Bounds on the pair-binding energy of an open sawtooth chain of 4 triangles in the attractive Hubbard model

The nine sites have one orbital each, and the 12 bonds are 1–2–3–4–5, 1–6, 2–6, 2–7, 3–7, 3–8, 4–8, 4–9 and 5–9. The Hamiltonian is H = −t Σ hᵢⱼ + U Σ nᵢ↑nᵢ↓, where hᵢⱼ = Σσ (c†ᵢσ cⱼσ + h.c.) hops along a bond. Here t = −1 and U = −4, so energies are in units of |t|.

E(N) is the lowest energy of this finite lattice model with N electrons and any spin. We bound Δ = E(8) + E(6) − 2E(7).

Bounds are rounded outwards (lower ones down, upper ones up). Differences and percentages come from the printed numbers.

The one-electron levels are −1.821, −1.481, −1.286, −1 (twice), 0.311, 1.159, 2.170 and 2.947, so seven free electrons leave an open shell, with one in the two orbitals at −1.

energy | N = 6 | N = 7 | N = 8 | second difference
free electrons | −9.176 | −10.176 | −11.176 | 0.000
least interaction energy | −12 | −12 | −16 | −4
best determinant found (upper bounds) | −15.944 | −17.377 | −20.498 | −1.688
Lanczos vector (upper bounds) | −16.777 | −18.227 | −21.758 | −2.081

The Lanczos vectors have spins 0, 1/2 and 0. To prove Δ < 0, a lower bound on E(7) must exceed the mean of its neighbours' upper bounds, −19.2675. For each N we minimize ⟨H⟩ over moments for which ⟨A†B⟩ is a positive semidefinite matrix and ⟨A†(Σnᵢ − N)⟩ = 0, averaging over the eight permutations of the sites that preserve H, and verify the dual solution in interval arithmetic. For N = 7 every multiplet has a member with total Sᶻ = ½, so that is fixed too. At odd N, operators that lead to an impossible sector are set to annihilate the state. Rung 0 draws A and B from 1, cᵢσ, nᵢ, nᵢ↑nᵢ↓, cᵢ↑cᵢ↓ and the spins Sᵢ, and each later rung adds a family, all together with adjoints, spin-rotated images and i ↔ j.

rung | added | most moments | seconds | E(6) ≥ | E(7) ≥ | E(8) ≥ | Δ ≥ | Δ ≤
0 | – | 169 | 0.2 | −21.176 | −22.176 | −27.176 | −11.898 | 5.817
1 | nᵢ↓cᵢ↑ on the 9 sites | 239 | 0.2 | −17.529 | −19.530 | −22.782 | −3.857 | 0.525
2 | c†ⱼ↓cᵢ↑cᵢ↓ on the 12 bonds | 564 | 0.6 | −17.327 | −19.220 | −22.476 | −3.349 | −0.095
3 | nᵢcⱼ↑ on the 12 bonds | 1039 | 1.6 | −16.879 | −18.606 | −21.923 | −2.348 | −1.323
4 | c†ᵢσ cⱼσ′ and cᵢσ cⱼσ′ on the 12 bonds | 1451 | 3.2 | −16.875 | −18.589 | −21.920 | −2.341 | −1.357
5 | c†ₖ↓cᵢ↑cᵢ↓ on the 12 pairs i, k two bonds apart | 2006 | 5.5 | −16.846 | −18.550 | −21.877 | −2.269 | −1.435
6 | nᵢcₖ↑ on the 12 pairs i, k two bonds apart | 2489 | 11 | −16.826 | −18.506 | −21.854 | −2.226 | −1.523
7 | Sᶻᵢcⱼ↑ + S⁻ᵢcⱼ↓ on the 12 bonds | 3435 | 30 | −16.811 | −18.413 | −21.829 | −2.186 | −1.709

Rung 2 is the first to prove Δ < 0, so no chemical potential makes N = 7 the ground state. Moving one electron between two separate copies that hold 7 each lowers their total energy by 1.709 to 2.186. Rung 7 shows that the determinants' −1.688 is too high. The last brackets on the three energies are 0.034, 0.186 and 0.071 wide, which makes that on Δ 0.477 wide, or 23% of the trial states' |Δ|.

Rung 6 gives these bounds when it is told less about the sector. With only the mean number fixed, it admits an equal mixture of 6 and 8 electrons, so no list of operators could prove Δ < 0.

rung 6 with | E(6) ≥ | E(7) ≥ | E(8) ≥ | Δ ≥ | Δ ≤
no condition on Sᶻ | −16.826 | −19.352 | −21.854 | −2.226 | 0.169
only ⟨Σnᵢ⟩ = N | −16.827 | −19.353 | −21.854 | −2.227 | 0.171

These are some of the last rung's uncertified moments, with the symmetry-averaged trial states' in brackets.

moment | N = 6 | N = 7 | N = 8
⟨n₁⟩ | 0.202 (0.174) | 0.572 (0.651) | 0.705 (0.682)
⟨n₂⟩ | 1.281 (1.307) | 1.195 (1.274) | 1.263 (1.294)
⟨n₃⟩ | 1.221 (1.252) | 1.106 (1.030) | 1.222 (1.246)
⟨n₇⟩ | 0.704 (0.719) | 0.609 (0.409) | 0.717 (0.718)
Σ⟨nᵢ↑nᵢ↓⟩ | 2.305 (2.289) | 2.488 (2.431) | 3.137 (3.110)

Around other electron numbers, rung 6 gives:

N | E(N) ≥ | E(N) ≤ | Δ ≥ | trial Δ | Δ ≤
3 | −7.702 | −7.675 | – | – | –
4 | −11.481 | −11.445 | 1.877 | 1.995 | 2.067
5 | −13.311 | −13.220 | −1.867 | −1.782 | −1.600
6 | −16.826 | −16.777 | 1.737 | 2.107 | 2.205
7 | −18.506 | −18.227 | −2.226 | −2.081 | −1.523
8 | −21.854 | −21.758 | 1.504 | 2.065 | 2.257
9 | −23.506 | −23.224 | −2.184 | −2.029 | −1.465
10 | −26.778 | −26.719 | 1.888 | 2.308 | 2.426
11 | −28.044 | −27.906 | – | – | –